Kambe's coupling scheme for a Heisenberg magnet on a graph of six sites and 13 bonds

Site i has spin sᵢ and spin vector Sᵢ (ħ = 1). Find the lowest eigenvalue E₀, and the fields h at which the magnetization jumps when −hΣᵢ Sᵢᶻ is added, for
  (a) H = S₁·S₃ + S₁·S₄ + 2S₁·S₅ + 2S₁·S₆ + S₂·S₃ + S₂·S₄ + 2S₂·S₅ + 2S₂·S₆ + 4S₃·S₄ + 2S₃·S₅ + 2S₃·S₆ + 2S₄·S₅ + 2S₄·S₆, with all spins 1/2
  (b) H = 5S₁·S₃ + 5S₁·S₄ + S₁·S₅ + S₁·S₆ + 5S₂·S₃ + 5S₂·S₄ + S₂·S₅ + S₂·S₆ + 3S₃·S₄ + S₃·S₅ + S₃·S₆ + S₄·S₅ + S₄·S₆, with all spins 1/2
  (c) H = 5S₁·S₃ + 5S₁·S₄ + S₁·S₅ + S₁·S₆ + 5S₂·S₃ + 5S₂·S₄ + S₂·S₅ + S₂·S₆ + 6S₃·S₄ + S₃·S₅ + S₃·S₆ + S₄·S₅ + S₄·S₆, with all spins 1
  (d) H = 2S₁·S₃ + 2S₁·S₄ + S₁·S₅ + S₁·S₆ + 2S₂·S₃ + 2S₂·S₄ + S₂·S₅ + S₂·S₆ − S₃·S₄ + S₃·S₅ + S₃·S₆ + S₄·S₅ + S₄·S₆, with all spins 1/2

(a) Let A = S₁ + S₂, B = S₃ + S₄, C = A + B, D = S₅ + S₆, S = C + D. Then
  H = 4S₃·S₄ + A·B + 2C·D = −(1/2)A² + (3/2)B² − (1/2)C² − D² + S² − 3.
These squares commute, a group of spin p has the square p(p + 1), and only the triangle rule ties their spins. For each spin of each group, keep the least sum of the terms within it, with the spins of its two parts that reach it:
  For A, spin 0 gives 0; 1 gives −1
  For B, spin 0 gives 0; 1 gives 3
  For C, spin 0 from (0, 0) gives 0; 1 from (1, 0) gives −1 − 1 = −2; 2 from (1, 1) gives −1 + 3 − 3 = −1
  For D, spin 0 gives 0; 1 gives −2
  For S, spin 0 from (1, 1) gives −2 − 2 = −4; 1 from (1, 1) gives −2 − 2 + 2 = −2; 2 from (1, 1) gives −2 − 2 + 6 = 2; 3 from (2, 1) gives −1 − 2 + 12 = 9

So E₀ = −4 − 3 = −7, at total spin 0. Minimizing each square separately would give −9, 29% too low. The slopes of the lower convex hull of the last line are the fields: the magnetization jumps to 1 at h = 2, to 2 at h = 4 and to 3 at h = 7.

(b) With the same groups,
  H = 3S₃·S₄ + 5A·B + C·D = −(5/2)A² − B² + 2C² − (1/2)D² + (1/2)S² − 9/4.
The least partial sums are
  For A, spin 0 gives 0; 1 gives −5
  For B, spin 0 gives 0; 1 gives −2
  For C, spin 0 from (1, 1) gives −5 − 2 = −7; 1 from (1, 1) gives −5 − 2 + 4 = −3; 2 from (1, 1) gives −5 − 2 + 12 = 5
  For D, spin 0 gives 0; 1 gives −1
  For S, spin 0 from (0, 0) gives −7; 1 from (0, 1) gives −7 − 1 + 1 = −7; 2 from (1, 1) gives −3 − 1 + 3 = −1; 3 from (2, 1) gives 5 − 1 + 6 = 10

So E₀ = −7 − 9/4 = −37/4, at total spin 0 or 1. Minimizing each square separately would give −41/4, 11% too low. The magnetization jumps to 2 at h = 6 and to 3 at h = 11.

(c) With the same groups,
  H = 6S₃·S₄ + 5A·B + C·D = −(5/2)A² + (1/2)B² + 2C² − (1/2)D² + (1/2)S² − 12.
The least partial sums are
  For A, spin 0 gives 0; 1 gives −5; 2 gives −15
  For B, spin 0 gives 0; 1 gives 1; 2 gives 3
  For C, spin 0 from (2, 2) gives −15 + 3 = −12; 1 from (2, 1) gives −15 + 1 + 4 = −10; 2 from (2, 0) gives −15 + 12 = −3; 3 from (2, 1) gives −15 + 1 + 24 = 10; 4 from (2, 2) gives −15 + 3 + 40 = 28
  For D, spin 0 gives 0; 1 gives −1; 2 gives −3
  For S, spin 0 from (0, 0) gives −12; 1 from (0, 1) gives −12 − 1 + 1 = −12; 2 from (0, 2) gives −12 − 3 + 3 = −12; 3 from (1, 2) gives −10 − 3 + 6 = −7; 4 from (2, 2) gives −3 − 3 + 10 = 4; 5 from (3, 2) gives 10 − 3 + 15 = 22; 6 from (4, 2) gives 28 − 3 + 21 = 46

So E₀ = −12 − 12 = −24, at total spin 0, 1 or 2. Minimizing each square separately would give −30, 25% too low. The magnetization jumps to 3 at h = 5, to 4 at h = 11, to 5 at h = 18 and to 6 at h = 24.

(d) With the same groups,
  H = −S₃·S₄ + 2A·B + C·D = −A² − (3/2)B² + (1/2)C² − (1/2)D² + (1/2)S² + 3/4.
The least partial sums are
  For A, spin 0 gives 0; 1 gives −2
  For B, spin 0 gives 0; 1 gives −3
  For C, spin 0 from (1, 1) gives −2 − 3 = −5; 1 from (1, 1) gives −2 − 3 + 1 = −4; 2 from (1, 1) gives −2 − 3 + 3 = −2
  For D, spin 0 gives 0; 1 gives −1
  For S, spin 0 from (0, 0) gives −5; 1 from (0, 1) gives −5 − 1 + 1 = −5; 2 from (1, 1) gives −4 − 1 + 3 = −2; 3 from (2, 1) gives −2 − 1 + 6 = 3

So E₀ = −5 + 3/4 = −17/4, at total spin 0 or 1. Minimizing each square separately would give −21/4, 24% too low. The magnetization jumps to 2 at h = 3 and to 3 at h = 5.